Beyond T2 with three-electron density matrices: acrylamide (C₃H₅NO) with C2–C3 at 3 Å, (8e, 7o)

The model geometry is planar Cs, with these bond lengths in Å: C1–C2 1.32; C2–C3 1.49; C3–N 1.36; C3–O 1.21; C1–H1 1.08; C1–H2 1.08; C2–H3 1.08; N–H4 1.01; N–H5 1.00. Angles: C3–C2–C1 121°, N–C3–C2 114°, O–C3–C2 124°, H3–C2–C1 122°, H1–C1–C2 120°, H2–C1–C2 123°, H4–N–C3 119°, H5–N–C3 123°. Dihedrals: N–C3–C2–C1 180°, C3–C2–C1–H1 0°, H4–N–C3–C2 180°. From there C2–C3 is set to 3 Å, the pieces moving rigidly. H is the Coulomb Hamiltonian of 8 electrons in the 7 natural orbitals of a ¹A′ CASSCF/6-31G solution, with 15 inner orbitals (15 a′) kept full. This finite model is defined by its integrals in double precision, and its lower bounds say nothing about the continuum.

Orbitals (Cs labels; main atomic weights):
1 (a″): π(C3–N); N 2p 86%, C3 2p 13%
2 (a″): π(C3–O); O 2p 72%, C3 2p 25%
3 (a″): π(C1–C2); C1 2p 50%, C2 2p 50%
4 (a′): σ(C2–C3); C2 2p 38%, C3 2p 27%, C3 2s 12%
5 (a′): σ*(C2–C3); C2 2p 37%, C3 2p 25%, C3 2s 13%
6 (a″): π*(C1–C2); C2 2p 50%, C1 2p 50%
7 (a″): π*(C3–N, C3–O); C3 2p 59%, O 2p 27%

The determinant Φ with occupations |2222000⟩ lies at −245.4729 hartree. E is H's lowest singlet eigenvalue, in millihartree (mEh) from there, and −E will be called the correlation energy. How much of the gap that the two-electron conditions leave do the four three-electron conditions close, and which of them matter?

Energy bounds are rounded outwards (lower ones down, upper ones up). The gaps and percentages that follow come from the printed numbers.

⟨H⟩ is linear in the one- and two-electron density matrices (the moments), so its minimum under conditions that every state obeys is a lower bound, here certified in interval arithmetic. The minimizing moments are called the optimum. With annihilators a, occupations n = a†a and their total N, ⟨B†B⟩ ≥ 0 for any linear combination B of monomials aa (D), a†a† (Q) or a†a (G). For aaa (T1) or a†aa (T2), the three-electron terms cancel in ⟨B†B + BB†⟩ ≥ 0. The moments are spin-invariant, and obey the sum rules ⟨X(N − 8)⟩ = ⟨XS_z⟩ = 0 for X = 1 or a†a.

Full CI (260 ¹A′ functions) gives a state Ψ with the leading weights |2222000⟩ 0.680, |2220200⟩ 0.229, |2202020⟩ 0.033, |2022002⟩ 0.019, |2211110⟩ 0.014, |2200220⟩ 0.012. Ψ proves E ≤ −173.3930 and is numerically exact, so a lower bound's gap to that is its own slack. With two-electron moments alone:
conditions | E ≥ | gap | gap over −E | seconds
DQG | −179.43 | 6.037 | 3.5% | 0.2
DQG+T1 | −174.632 | 1.239 | 0.71% | 0.3
DQG+T1+T2 | −173.4774 | 0.0844 | 0.049% | 1.9

T1 and T2 each ask only that a sum of two squares be positive. With three-electron moments as further unknowns, each square can be held positive alone: ⟨B†B⟩ ≥ 0 for B of type aaa (D3) and a†a†a† (Q3), which add up to T1, and a†aa (E3) and a†a†a (F3), which add up to T2. The sum rules, now also with X = a†a†aa, tie the 56 electron triples to the 28 pairs. The unknowns grow from 365 to 3,903, and the new conditions are matrices of these sizes, by spatial symmetry.
operators | a′ | a″
D3, Q3, spin 1/2 | 52 | 60
D3, Q3, spin 3/2 | 20 | 15
E3, F3, spin 1/2 | 158 | 185
E3, F3, spin 3/2 | 72 | 75

Each line below adds some of them to DQG+T1+T2. An eigenvalue is the least value of a condition's mean square over B with coefficients of norm 1, and the last column has those below −10⁻⁵ of the conditions left out, at the optimum found. That optimum is uncertified. Its three-electron moments do not enter ⟨H⟩ and need not be unique, so one violated inequality can sometimes be mended at no cost, even where the whole condition cannot.
added | E ≥ | gap over −E | share of the DQG+T1+T2 gap closed | seconds | eigenvalues
D3 and Q3 | −173.4768 | 0.048% | 0.7% | 43 | E3 −0.0073, F3 −0.0062
E3 | −173.4101 | 0.0099% | 80% | 47 | Q3 −0.00080, F3 −0.00089
F3 | −173.4023 | 0.0054% | 89% | 45 | D3 −0.00060, E3 −0.00067
E3 and F3 | −173.3970 | 0.0023% | 95% | 57 | –
all four | −173.3964 | 0.0020% | 96% | 61 | –

With D3 and Q3, the optimum violates E3, for example on orbitals 2 [π(C3–O)], 3 [π(C1–C2)], 4 [σ(C2–C3)], 5 [σ*(C2–C3)], 6 [π*(C1–C2)] and 7 [π*(C3–N, C3–O)]. Take B₁ = a†₇↓a₄↑a₂↑, B₂ = a†₆↓a₅↑a₃↑, B₃ = a†₂↓a₇↑a₄↑ and B₄ = a†₃↓a₆↑a₅↑.
rounded mean of | Ψ | optimum
B₁†B₁ = n₂↑n₄↑(1−n₇↓) = n₂↑n₄↑ − n₂↑n₄↑n₇↓ | 0.7205 | 0.7208
B₂†B₂ = n₃↑n₅↑(1−n₆↓) | 0.2370 | 0.2371
B₃†B₃ = (1−n₂↓)n₄↑n₇↑ | 0.0206 | 0.0208
B₄†B₄ = (1−n₃↓)n₅↑n₆↑ | 0.0125 | 0.0119
B₁†B₂ = a†₂↑a†₄↑a₇↓a†₆↓a₅↑a₃↑ = −a†₂↑a†₄↑a†₆↓a₇↓a₅↑a₃↑ | −0.0001 | −0.0030
B₁†B₃ = n₄↑a†₂↑a†₂↓a₇↓a₇↑ | −0.1218 | −0.1218
B₁†B₄ = a†₂↑a†₄↑a₇↓a†₃↓a₆↑a₅↑ = a†₂↑a†₃↓a†₄↑a₇↓a₆↑a₅↑ | 0.0012 | 0.0010
B₂†B₃ = a†₃↑a†₅↑a₆↓a†₂↓a₇↑a₄↑ = a†₂↓a†₃↑a†₅↑a₇↑a₆↓a₄↑ | −0.0007 | −0.0016
B₂†B₄ = n₅↑a†₃↑a†₃↓a₆↓a₆↑ | −0.0544 | −0.0532
B₃†B₄ = a†₄↑a†₇↑a₂↓a†₃↓a₆↑a₅↑ = −a†₃↓a†₄↑a†₇↑a₆↑a₅↑a₂↓ | 0.0000 | −0.0021
For B = B₁ + B₂ + 5B₃ + 5B₄, the last column gives ⟨B†B⟩ = 0.7208 + 0.2371 + 25×0.0208 + 25×0.0119 − 2×0.0030 − 10×0.1218 + 10×0.0010 − 10×0.0016 − 10×0.0532 − 50×0.0021 = −0.0916, against 0.0278 in Ψ. T2 lets this pass, because the optimum's ⟨BB†⟩ is about 22, which makes up for it. Imposing this 4×4 block alone gains next to nothing.

With E3, the optimum violates F3, for example on orbitals 1 [π(C3–N)], 2 [π(C3–O)], 3 [π(C1–C2)], 4 [σ(C2–C3)] and 5 [σ*(C2–C3)]. Take B₁ = a†₅↑a†₅↓a₂↓, B₂ = a†₄↑a†₄↓a₂↓ and B₃ = a†₁↑a†₂↑a₃↑.
rounded mean of | Ψ | optimum
B₁†B₁ = n₂↓(1−n₅↑)(1−n₅↓) = n₂↓ − n₂↓n₅↑ − n₂↓n₅↓ + n₂↓n₅↑n₅↓ | 0.71380 | 0.71382
B₂†B₂ = n₂↓(1−n₄↑)(1−n₄↓) | 0.24127 | 0.24121
B₃†B₃ = (1−n₁↑)(1−n₂↑)n₃↑ | 0.00000 | −0.00001
B₁†B₂ = n₂↓a†₄↑a†₄↓a₅↓a₅↑ | −0.41489 | −0.41484
B₁†B₃ = a†₂↓a₅↓a₅↑a†₁↑a†₂↑a₃↑ = a†₁↑a†₂↑a†₂↓a₅↓a₅↑a₃↑ | 0.00000 | −0.00034
B₂†B₃ = a†₂↓a₄↓a₄↑a†₁↑a†₂↑a₃↑ = a†₁↑a†₂↑a†₂↓a₄↓a₄↑a₃↑ | 0.00000 | 0.00056
The last column's −0.00001 for B₃ is already impossible, and the cross terms make it worse. For B = 3B₁ + 5B₂ − 7B₃, ⟨B†B⟩ = 9×0.71382 + 25×0.24121 − 49×0.00001 − 30×0.41484 + 42×0.00034 − 70×0.00056 = −0.01598, against 0.00925 in Ψ. T2 lets this pass, because the optimum's ⟨BB†⟩ is about 2.8, which makes up for it. Imposing this 3×3 block alone gains next to nothing.

With F3, the optimum violates E3, for example on orbitals 3 [π(C1–C2)], 4 [σ(C2–C3)], 5 [σ*(C2–C3)] and 7 [π*(C3–N, C3–O)]. Take B₁ = a†₃↓a₄↓a₄↑, B₂ = a†₃↓a₅↓a₅↑ and B₃ = a†₃↓a₇↓a₇↑.
rounded mean of | Ψ | optimum
B₁†B₁ = (1−n₃↓)n₄↑n₄↓ = n₄↑n₄↓ − n₃↓n₄↑n₄↓ | 0.03436 | 0.03435
B₂†B₂ = (1−n₃↓)n₅↑n₅↓ | 0.01247 | 0.01248
B₃†B₃ = (1−n₃↓)n₇↑n₇↓ | 0.00156 | 0.00156
B₁†B₂ = (1−n₃↓)a†₄↑a†₄↓a₅↓a₅↑ | −0.02065 | −0.02064
B₁†B₃ = (1−n₃↓)a†₄↑a†₄↓a₇↓a₇↑ | −0.00016 | 0.00038
B₂†B₃ = (1−n₃↓)a†₅↑a†₅↓a₇↓a₇↑ | 0.00010 | −0.00096
For B = 3B₁ + 5B₂ + 2B₃, the last column gives ⟨B†B⟩ = 9×0.03435 + 25×0.01248 + 4×0.00156 − 30×0.02064 + 12×0.00038 − 20×0.00096 = −0.00645, against 0.00781 in Ψ. T2 lets this pass, because the optimum's ⟨BB†⟩ is about 11, which makes up for it. Imposing this 3×3 block alone gains next to nothing.

The optima can be compared with Ψ. In this selection, n with no arrow counts both spins, and S is an orbital's spin.
rounded mean of | Ψ | all four | DQG+T1+T2 | DQG
n₁ | 1.998 | 1.998 | 1.998 | 1.995
n₂ | 1.942 | 1.942 | 1.942 | 1.937
n₃ | 1.891 | 1.891 | 1.891 | 1.882
n₄ | 1.486 | 1.486 | 1.487 | 1.490
n₅ | 0.514 | 0.514 | 0.513 | 0.516
n₆ | 0.109 | 0.109 | 0.109 | 0.118
n₇ | 0.060 | 0.060 | 0.060 | 0.063
a†₅↑a†₅↓a₄↓a₄↑ | −0.427 | −0.427 | −0.426 | −0.428
a†₆↑a†₆↓a₃↓a₃↑ | −0.210 | −0.210 | −0.210 | −0.223
a†₇↑a†₇↓a₂↓a₂↑ | −0.164 | −0.164 | −0.164 | −0.168
S₃·S₄ | −0.010 | −0.010 | −0.010 | −0.005
S₄·S₆ | −0.004 | −0.004 | −0.004 | 0.000

So −173.3964 ≤ E ≤ −173.3930. The three-electron conditions divide the gap by about 0.0844/0.0034 = 25, for 32 times the run time.